Weighted cluster bounds for the two-orbital Hubbard model on the triangular lattice at n = 11/6

Spin-½ electrons move on an infinite two-dimensional lattice. Each site i also has a second orbital, labelled i′. The bond vectors, in the lattice basis, are (1,0), (0,1), (1,1). Each site has six bonds.

  H = Σ_bonds [−t T_ij − t′ T_i′j′] + Σ_sites [U d_i + U₂ d_i′ + ε′ n_i′ + U′ n_i n_i′],

with T_ij = Σ_σ (c†_iσ c_jσ + h.c.), n_i = n_i↑ + n_i↓ and d_i = n_i↑ n_i↓. Here t = 1, t′ = 0.5, U = 8, U₂ = 8, ε′ = 2 and U′ = 8. There are n = 11/6 electrons per site, and e is the ground-state energy per site. How well do clusters of 2 to 4 sites bound e from below?

Bounds are rounded outwards (lower ones down, upper ones up), and levels are rounded down unless marked “about”. Unless stated otherwise, gaps and percentages come from the printed numbers.

Single bonds. Sharing each site's terms equally among its bonds writes H as a sum of two-site operators h.
  3 per cell: h = −T_12 − 0.5 T_1′2′ + (4/3)(d_1 + d_1′ + d_2 + d_2′) + (4/3)(n_1 n_1′ + n_2 n_2′) + (1/3)(n_1′ + n_2′). With N = 0 to 8 electrons the lowest levels are 0, −1, 2/3 − (2/3)√10 ≥ −1.4416, −0.4404, 1.1924, 4.2263, 10 − (2/3)√10 ≥ 7.8918, 37/3 and 52/3.
A bond holds N = 11/3 on average, and the cheapest mixture has N = 3 and 4, with weights 1/3 and 2/3, so e ≥ 3 × [1/3 × (−0.4404) + 2/3 × (1.1924)] = 1.9444.

Upper bounds come from trial states. Uncorrelated sites, filled at random so as to minimize just the on-site terms, have energy 20/3. A Hartree–Fock state (local spins up to 0.08 per orbital, a net spin of 0.08 per site) gives e ≤ 6.2344. Separate strips holding 2/3 of the bonds, in matrix-product states of bond dimension 50, give e ≤ 6.3062. A gap is the distance from a lower bound to 6.2344, relative to the energy 20/3 − 6.2344 ≈ 0.4323 gained over the uncorrelated sites.

Anderson's clusters. Averaging a ground state over the lattice's symmetries keeps its energy and gives equivalent terms equal means. So if a cluster operator h has the same total coefficient, for each type of term, as one cell of H − μ Σ (n_i + n_i′), then e − (11/6)μ = ⟨h⟩, which is at least the lowest level λ of h over all sectors of particle number and Sᶻ. Each bound has its own best μ, and a cluster's means refer to a mixture of the lowest states of h with the right density. The table gives the lower bound on e when each total is shared equally, and when the shares are optimized. Sites are named by position, so 10 is the site at (1,0).
row | sites | shape | bonds | largest sector | equal weights | optimized | gap | seconds
(a) | 00 01 11 | triangle | 3 | 400 | 5.0861 | 5.0861 | 266% | 0.1
(b) | 00 01 10 11 | two triangles | 5 | 4900 | 5.2880 | 5.5163 | 166% | 4

Number the sites as listed, from 1. Row (b) has bonds 12 13 14 24 34. In its certificate, at μ = 12.7, h is the sum over rows of the coefficient times the average of the operators.
operators | equal share | mean at equal shares (uncertified) | optimized coefficient, rounded
T_ij, total −3:
  T_12, T_13, T_24, T_34 | 4/5 | 0.82 | −2.01
  T_14 | 1/5 | −0.03 | −0.99
T_i′j′, total −1.5:
  T_1′2′, T_1′3′, T_2′4′, T_3′4′ | 4/5 | 0.78 | −1.22
  T_1′4′ | 1/5 | 0.94 | −0.28
d_i, total 8:
  d_1, d_4 | 1/2 | 0.33 | 5.11
  d_2, d_3 | 1/2 | 0.49 | 2.89
d_i′, total 8:
  d_1′, d_4′ | 1/2 | 0.06 | 5.53
  d_2′, d_3′ | 1/2 | 0.03 | 2.47
n_i n_i′, total 8:
  n_1 n_1′, n_4 n_4′ | 1/2 | 0.57 | 5.34
  n_2 n_2′, n_3 n_3′ | 1/2 | 0.39 | 2.66
n_i′, total −10.7:
  n_1′, n_4′ | 1/2 | 0.61 | −7.07
  n_2′, n_3′ | 1/2 | 0.39 | −3.63
n_i, total −12.7:
  n_1, n_4 | 1/2 | 1.24 | −8.27
  n_2, n_3 | 1/2 | 1.43 | −4.43
With 0, 1, 2, … electrons the lowest levels are about 0.00, −5.44, −10.11, −12.61, −14.69, −16.37, −17.43, −17.767, −17.767, −17.30, −16.47, −14.98, −13.07, −10.68, −8.14, −3.65, 1.20. The proved minimum gives e ≥ −17.7673 + 12.7 × 11/6 ≥ 5.5160. A separate certificate, not shown, has less rounded coefficients, and its own minimum over all particle numbers gives 5.5163. Equal weights let ⟨T_12⟩ exceed ⟨T_14⟩ by 0.85, and the optimum brings both to about 0.60.

Reweighting (b) gains 0.2283, or 24% of its gap at equal weights. By the unrounded bounds of separate runs, reweighting only T_ij with T_i′j′ gives 52% of that gain, only d_i with d_i′ gives 17%, only n_i′ with n_i gives 16% and only n_i n_i′ gives 10%. Reweighting all but T_ij with T_i′j′ gives 21%, all but d_i with d_i′ gives 90%, all but n_i′ with n_i gives 89% and all but n_i n_i′ gives 89%.

The gap 0.7181 of (b) splits among the terms of H by the difference of their uncertified means:
term | coefficient per site | mean in the bound | in the best trial state | part of the gap
T_ij | −3 | 0.60486 | 0.14410 | 1.3823
T_i′j′ | −1.5 | 0.79543 | 0.00000 | 1.1931
d_i | 8 | 0.36877 | 0.83333 | 3.7165
d_i′ | 8 | 0.04398 | 0.00000 | −0.3518
n_i n_i′ | 8 | 0.51866 | 0.00001 | −4.1492
n_i′ | 2 | 0.53640 | 0.00001 | −1.0728

Result: 5.5163 ≤ e ≤ 6.2344, a gap of 166%. The lower bound comes from the separate certificate for row (b).